Does a stack of three dielectric layers reflect at every angle up to 60°?

An infinite stack of period 1 has thicknesses d = 0.6, 0.3 and 0.1 and permittivities ε = 20, 4 and 2. Let ν be the period over the vacuum wavelength, and λ = (2πν)². Light that has angle θ in vacuum obeys −(p u′)′ = λ w u, with p = 1 and w = ε − sin²θ for TE waves, or p = 1/ε and w = 1 − sin²θ/ε for TM waves. The first gap runs from ν₁ to ν₂. Is any frequency in it for both polarizations and all θ ≤ 60°?

Bounds are rounded outwards (lower ones down, upper ones up). Percentages come from the printed numbers.

As θ grows w falls, so by min–max every edge rises, and only ν₂ at 0° and ν₁ at 60° matter. At 0° the two polarizations have the same bands, so start there with TE. The edges are the two lowest antiperiodic eigenvalues λⱼ = 1/xⱼ, and by Hadamard's theorem the period's transfer matrix has (2 + tr T)/4 = Π(1 − λxⱼ). A layer with r = d/p, m = wd and φ² = λrm multiplies (u, pu′) by [[cos φ, r sin φ/φ], [−λm sin φ/φ, cos φ]]. The running product T is a power series with exact rational coefficients, shown here cut short and rounded:

through layer | r | m | T₁₁ | T₁₂ | T₂₁ | T₂₂
1 | 0.6 | 12 | 1 − 3.6λ + 2.16λ² | 0.6 − 0.72λ | −12λ + 14.4λ² | 1 − 3.6λ + 2.16λ²
2 | 0.3 | 1.2 | 1 − 7.38λ + 7.3494λ² | 0.9 − 1.926λ | −13.2λ + 20.952λ² | 1 − 4.5λ + 3.7206λ²
3 | 0.1 | 0.2 | 1 − 8.71λ + 9.5228λ² | 1 − 2.3853λ | −13.4λ + 22.561λ² | 1 − 4.69λ + 4.1514λ²

The full, unrounded product has
(2 + tr T)/4 ≈ 1 − 3.35 λ + 3.418558 λ² − 1.361222 λ³ + 0.2881223 λ⁴ − 0.03783514 λ⁵ + …

The xⱼ are the Green's operator's eigenvalues, all positive, and Newton's identities give its traces sₙ = Σ xⱼⁿ:
s₁ = Σr Σm/4 = 1×13.4/4 = 3.35
s₂ ≈ 3.35 s₁ − 3.418558 × 2 ≈ 4.385384
s₃ ≈ 3.35 s₂ − 3.418558 s₁ + 1.361222 × 3 ≈ 7.322533
s₄ ≈ 3.35 s₃ − 3.418558 s₂ + 1.361222 s₁ − 0.2881223 × 4 ≈ 12.94640
s₅ ≈ 3.35 s₄ − 3.418558 s₃ + 1.361222 s₂ − 0.2881223 s₁ + 0.03783514 × 5 ≈ 23.53138

Since x₁ ≤ s₁, ν₁ ≥ 0.0869 (Lyapunov, Krein). The ratio sₙ/sₙ₋₁ bounds x₁ from below, being a weighted mean of the xⱼ. Likewise the roots of (s₃ − xs₂)(s₅ − xs₄) = (s₄ − xs₃)² are Ritz values, and bound x₁ and x₂ from below. From these s₂ to s₅, x² − 2.66007x + 1.48950 ≈ 0, so x₁ ≥ 1.8587 and x₂ ≥ 0.801. Each leaves less of s₅ for the other: x₁⁵ + x₂⁵ ≤ s₅, with x₂ ≤ x₁, gives x₁ ≤ 1.8755 and x₂ ≤ 1.07. The exact traces confirm all four. Without rounding, in terms of ν = 1/(2π√x), and ending at other traces, against a true gap of about 0.04962 (uncertified, from the roots of 2 + tr T):

last trace | ν₁ | ν₂ | share of the gap proved
1 | ≥ 0.0869 | ≥ 0.122 | none
2 | [0.109, 0.140] | ≥ 0.130 | none
3 | [0.1142, 0.1232] | ≥ 0.135 | 23.8%
4 | [0.1155, 0.1189] | [0.141, 0.277] | 44.5%
5 | [0.11621, 0.11674] | [0.154, 0.178] | 75.1%
6 | [0.116366, 0.116410] | [0.1634, 0.1676] | 94.7%
7 | [0.1163803, 0.1163836] | [0.16557, 0.16624] | 99.1%
8 | [0.1163814, 0.1163817] | [0.16593, 0.16604] | 99.9%
9 | [0.1163814, 0.1163816] | [0.165992, 0.166009] | 99.98%

For TM at 60°:

through layer | r | m | T₁₁ | T₁₂ | T₂₁ | T₂₂
1 | 12 | 0.5775 | 1 − 3.465λ + 2.0010λ² | 12 − 13.86λ | −0.5775λ + 0.66701λ² | 1 − 3.465λ + 2.0010λ²
2 | 1.2 | 0.24375 | 1 − 4.3043λ + 3.3456λ² | 13.2 − 19.832λ | −0.82125λ + 1.6079λ² | 1 − 6.5363λ + 6.0323λ²
3 | 0.2 | 0.0625 | 1 − 4.4748λ + 3.6944λ² | 13.4 − 21.222λ | −0.88375λ + 1.8822λ² | 1 − 7.3675λ + 7.3144λ²

The full, unrounded product has
(2 + tr T)/4 ≈ 1 − 2.9605625 λ + 2.752193 λ² − 1.003756 λ³ + 0.1947961 λ⁴ − 0.02346252 λ⁵ + …

s₁ = Σr Σm/4 = 13.4×0.88375/4 = 2.9605625
s₂ ≈ 2.9605625 s₁ − 2.752193 × 2 ≈ 3.260544
s₃ ≈ 2.9605625 s₂ − 2.752193 s₁ + 1.003756 × 3 ≈ 4.516273
s₄ ≈ 2.9605625 s₃ − 2.752193 s₂ + 1.003756 s₁ − 0.1947961 × 4 ≈ 6.589560
s₅ ≈ 2.9605625 s₄ − 2.752193 s₃ + 1.003756 s₂ − 0.1947961 s₁ + 0.02346252 × 5 ≈ 9.892546

From these s₂ to s₅, x² − 2.29130x + 1.15274 ≈ 0, so x₁ ≥ 1.5453 and x₂ ≥ 0.745. Then x₁ ≤ 1.5741 and x₂ ≤ 1.02. The exact traces confirm all four. Without rounding, in terms of ν = 1/(2π√x), and ending at other traces, against a true gap of about 0.0421942:

last trace | ν₁ | ν₂ | share of the gap proved
1 | ≥ 0.0924 | ≥ 0.130 | none
2 | [0.118, 0.152] | ≥ 0.140 | none
3 | [0.123, 0.136] | ≥ 0.143 | 16.6%
4 | [0.1257, 0.1310] | [0.147, 0.307] | 37.9%
5 | [0.1268, 0.1281] | [0.157, 0.185] | 68.5%
6 | [0.12721, 0.12734] | [0.1667, 0.1714] | 93.3%
7 | [0.1272587, 0.1272684] | [0.16902, 0.16973] | 99.0%
8 | [0.1272620, 0.1272629] | [0.16939, 0.16950] | 99.8%
9 | [0.1272623, 0.1272624] | [0.169446, 0.169463] | 99.97%

So ν₁ at 60° lies in [0.1272623, 0.1272624] for TM, and nine traces likewise put it in [0.11880, 0.11881] for TE, against [0.165992, 0.166009] for ν₂ at 0°. Hence 0.1272624 < ν < 0.165992 is in the gap throughout, which is 78% of the gap proved at 0°.